When does a Dirac level dive? Critical couplings of a Gaussian charge

In the continuum in three dimensions (ħ = c = 1, unit mass), the radial Dirac equations are G′ + κG/r = (1 + E − V)F and F′ − κF/r = (1 − E + V)G. Here V = −ζf, with f = erf(5.3r)/r. For κ = −1, 1 and −2, bound the ζ at which the lowest level reaches the lower continuum, E = −1. Errors are relative to that ζ.

Bounds are rounded outwards (lower ones down, upper ones up). Errors come from the printed numbers.

At E = −1, eliminating F leaves the form ∫[(G′ + κG/r)²/(ζf) + (2 − ζf)G²] dr, which is positive until the level dives. Completing the square with any y(r) gives ζ ≥ inf L, where L = (2 + y′ − 2κy/r)/((1 + y²)f). Setting the form to zero for a trial G, with averages in G², gives ζ ≤ (1 + √(1 + PK))/P, with P = ⟨f⟩ and K = ⟨(G′/G + κ/r)²/f⟩. From a simple start, and with coefficients from convex optimization, each step adds the term that does best and can be rounded and proved in interval arithmetic, with near ties going to the shorter formula. A few of the others, picked by rank, are compared with it, using unrounded and uncertified optima. The tables give L at a few radii, the lower bound's error, and the time to round and prove it. Errors are measured from the middle of a validated node count's interval.

Take κ = −1.
1. With y = 0.8, L = (2 + 1.6/r)/(1.64f) ≥ 1.36, tightest at r ≈ 0.26.
2. Adding r/√(0.25 + r²) removes 95% of the error. That gain would be 97% as large with e^(−2r) and 54% with r e^(−2r). The constant drops out. With y = 1.447r/√(0.25 + r²), y′ + 2y/r = 2.894(3 + 8r²)/(1 + 4r²)^(3/2) and L ≥ 1.734, tightest at r ≈ 0.23 and 0.60.
A node count gives 1.7531 < ζ < 1.7532.
step | L(0.06) | L(0.16) | L(0.32) | L(0.62) | L(1) | error | time
1 | 3.02 | 1.52 | 1.39 | 1.73 | 2.20 | 22% | 9 ms
2 | 1.776 | 1.743 | 1.741 | 1.735 | 1.812 | 1.1% | 50 ms
G = r e^(−3.7r) has P ≈ 2.96388 and K = ⟨3.7²/f⟩ ≈ 5.76567, so ζ ≤ 1.773 (1.1%). G = r² e^(−8.1√r) has P ≈ 2.96403 and K = ⟨(1/r − 4.05/√r)²/f⟩ ≈ 5.71439, so ζ ≤ 1.767 (0.79%).

Take κ = 1.
1. With y = −0.8, L = (2 + 1.6/r)/(1.64f) ≥ 1.36, tightest at r ≈ 0.26.
2. Adding 1/(0.05 + r) removes 91% of the error. That gain would be about as large with r/(0.01 + r). With y = 0.4 − 0.368/(0.05 + r), y′ − 2y/r = −0.8/r + 14.72(1 + 30r)/(r(1 + 20r)²) and L ≥ 1.997, tightest at r ≈ 0.19 and 0.56.
3. Adding r e^(−2r) removes 63% of the error. That gain would be 79% as large with e^(−5r). With y = 0.9 − 0.424/(0.05 + r) − 1.88r e^(−2r), y′ − 2y/r = −1.8/r + 16.96(1 + 30r)/(r(1 + 20r)²) + 1.88(1 + 2r)e^(−2r) and L ≥ 2.036, tightest at r ≈ 0.22 and 1.0.
A node count gives 2.05847 < ζ < 2.05848.
step | L(0.05) | L(0.15) | L(0.29) | L(0.56) | L(1) | error | time
1 | 3.55 | 1.57 | 1.37 | 1.66 | 2.20 | 34% | 10 ms
2 | 2.474 | 2.007 | 2.017 | 1.998 | 2.229 | 3.0% | 50 ms
3 | 2.418 | 2.047 | 2.039 | 2.037 | 2.036 | 1.1% | 0.1 s
G = r² e^(−5r) has P ≈ 2.35676 and K = ⟨(3/r − 5)²/f⟩ ≈ 6.18609, so ζ ≤ 2.100 (2.0%). G = r³ e^(−9.7√r) has P ≈ 2.25579 and K = ⟨(4/r − 4.85/√r)²/f⟩ ≈ 5.50537, so ζ ≤ 2.0673 (0.43%).

Take κ = −2.
1. With y = 0.9, L = (2 + 3.6/r)/(1.81f) ≥ 2.37, tightest at r ≈ 0.30.
2. Adding r/√(0.25 + r²) removes 95% of the error. That gain would be 96% as large with r e^(−r). The constant drops out. With y = 1.466r/√(0.25 + r²), y′ + 4y/r = 2.932(5 + 16r²)/(1 + 4r²)^(3/2) and L ≥ 2.713, tightest at r ≈ 0.21 and 0.70.
A node count gives 2.7317 < ζ < 2.7318.
step | L(0.1) | L(0.21) | L(0.36) | L(0.64) | L(1) | error | time
1 | 3.84 | 2.51 | 2.40 | 2.70 | 3.09 | 13% | 9 ms
2 | 2.749 | 2.713 | 2.736 | 2.715 | 2.761 | 0.69% | 30 ms
G = r² e^(−6r) has P ≈ 2.74085 and K = ⟨6²/f⟩ ≈ 15.3295, so ζ ≤ 2.758 (0.96%). G = r^(7/2) e^(−12√r) has P ≈ 2.53872 and K = ⟨(1.5/r − 6/√r)²/f⟩ ≈ 13.6086, so ζ ≤ 2.743 (0.41%).

The local and trial bounds alone prove that κ = −1 dives before κ = 1, and prove that κ = 1 dives before κ = −2.